One qubit and two modes with tilted and quadrature coupling

With Pauli matrices X, Y, Z and untruncated oscillators a and b, in units of a's quantum,
H = Z + a†a + 0.5b†b + (X + 0.5Z)(a + a†) + [0.8iYb† + h.c.].
Bound the ground energy E from below, by sums of squares and by constraints on the ground state's moments.

Bounds are rounded outwards (lower ones down, upper ones up). Gaps and percentages come from the printed numbers, unless stated otherwise.

H is real. A Ritz state with up to 16 quanta gives E ≤ −2.031733, which is S ≈ 1.03 below the uncoupled level at −1.000. Dropping the squares A†A with A = X + 0.5Z + a and 0.5A†A with A = 1.6iY + b leaves −2.53 + Z, so E ≥ −3.5300, a gap of 1.5 S.

Any other squares A†A may be dropped too, if what remains acts on the qubit alone. Letting A combine a, a†, b, b† and qubit operators of the same symmetry gives −2.7213, closing 54% of that gap. Further terms in A, the best pair first, with the runners-up in brackets:
Zb and Zb†: −2.1769, 90% closed (in their place, the pair with Za would reach about −2.1944 and that with Xa −2.4696).
iYa and iYa†: −2.1189, 94% closed (in their place, the pair with Xb would reach about −2.1246 and that with Xa −2.1322).
Xa and Xa†: −2.0603, 98% closed (in their place, the pair with Za would reach about −2.0974 and that with Xb −2.1181).
iYb and iYb†: −2.0504, 99% closed (in their place, the pair with Za would reach about −2.0541 and that with Xb −2.0545).

Pruned and rounded, such a certificate is H = R + Σ Qᵢⱼvᵢ†vⱼ, with Q positive semidefinite and given by its lower triangle:
v = (X, iY, a, a†, iYa, iYa†, Zb, Zb†),
Q = [1.66; −0.5, 0.3; 0.67, −0.14, 0.41; 0.33, −0.14, 0.06, 0.12; −0.41, −0.07, −0.33, 0.02, 0.43; −0.09, 0.07, 0.02, −0.05, −0.06, 0.04; 0.47, −0.14, 0.04, 0.18, −0.01, −0.08, 0.38; −0.33, 0.14, −0.18, −0.04, 0.08, 0.01, 0, 0.12].
Expanding reproduces H's terms with oscillators, for example:
Xa: 0.67 + 0.33 = 1
Za: 0.41 + 0.09 = 0.5
iYb: −0.47 − 0.33 = −0.8
a†a: 0.41 + 0.12 + 0.43 + 0.04 = 1
b†b: 0.38 + 0.12 = 0.5
a: −0.07 + 0.07 = 0
iYa: 0.14 − 0.14 = 0
Xb: −0.14 + 0.14 = 0
a²: 0.06 − 0.06 = 0
iYa²: −0.02 + 0.02 = 0
What remains is R = −2.24, so E ≥ −2.24. This short version closes 86% of the first gap.

Allowing every A that is linear in the oscillators is the same as minimizing ⟨H⟩ over moments of degree 2 with all ⟨A†A⟩ ≥ 0, and gives −2.0504. An eigenstate also has ⟨[H, O]⟩ = 0, which that optimum violates. Of the most violated cases, these four gain most, with shares from unrounded bounds:
[H, Za] = −0.5 − iY − Za − 2i(Ya² + Ya†a) + 1.6(Xab − Xb†a) has the mean 0.087. Imposed alone, it closes 5.6% of what is left.
[H, iYb] = 0.8 + 2Xb − 0.5iYb + Xab + Xa†b − 2(Zab + Za†b) has the mean −0.050. Imposed alone, it closes 3.5% of what is left.
[H, Xa] = −1 + 0.5iY − Xa + 2iYa + i(Ya² + Ya†a) − 1.6(Zab − Zb†a) has the mean 0.057. Imposed alone, it closes 3.1% of what is left.
[H, Xb] = 0.8Z − 0.5Xb + 2iYb + i(Yab + Ya†b) − 1.6(Zb² − Zb†b) has the mean −0.073. Imposed alone, it closes 1.3% of what is left.
A ground state has ⟨O†[H, O]⟩ ≥ 0 as well, since O cannot lower its energy. The cases that limit the fourth moments are
O = a²: ⟨2Xa†²a + Za†²a + 2a†²a²⟩ ≤ 0.
O = ab: ⟨0.8iYa†b†a + Xa†b†b + 0.5Za†b†b + 1.5a†b†ab⟩ ≤ 0.
O = b²: ⟨1.6iYb†²b + b†²b²⟩ ≤ 0.

In the table O runs over the products whose commutator fits the degree, and ⟨Oᵢ†[H, Oⱼ]⟩ is a positive matrix.
constraints | moments | lower bound | gap/S | time
degree 2: squares | 32 | −2.0504 | 0.018 | 20 ms
and [H, O] | 32 | −2.0350 | 0.0032 | 20 ms
and O†[H, O] | 32 | −2.0350 | 0.0032 | 20 ms
degree 4: squares alone | 145 | −2.0504 | 0.018 | 80 ms
and O†[H, O] for O = a², ab, b² | 145 | −2.0341 | 0.0023 | 60 ms
and [H, O] | 145 | −2.03239 | 6.4e-4 | 70 ms
and O†[H, O] | 145 | −2.031751 | 1.7e-5 | 0.1 s
Squares of degree 4 alone gain nothing, as their quartic terms cannot cancel. The solver's residuals are bounded with the ground state's ‖aᵏψ‖ ≤ 1.5ᵏ and ‖bᵏψ‖ ≤ 1.6ᵏ, which follow from taking those powers for O. Maximizing ⟨H⟩ under the last row's constraints gives E ≤ −2.03084 with no trial state.

With ⟨H⟩ held below the Ritz bound, the sixth row encloses these moments of the equal mixture of ground states:
moment | first row's optimum (uncertified) | proved
⟨Z⟩ | −0.604 | [−0.655, −0.649]
⟨Xa⟩ | −0.561 | [−0.595, −0.588]
⟨Za⟩ | −0.502 | [−0.564, −0.556]
⟨iYb⟩ | 0.484 | [0.36, 0.39]
⟨a²⟩ | 0.812 | [0.867, 0.877]
⟨a†a⟩ | 0.699 | [0.78, 0.80]
⟨b†b⟩ | 0.505 | [0.32, 0.36]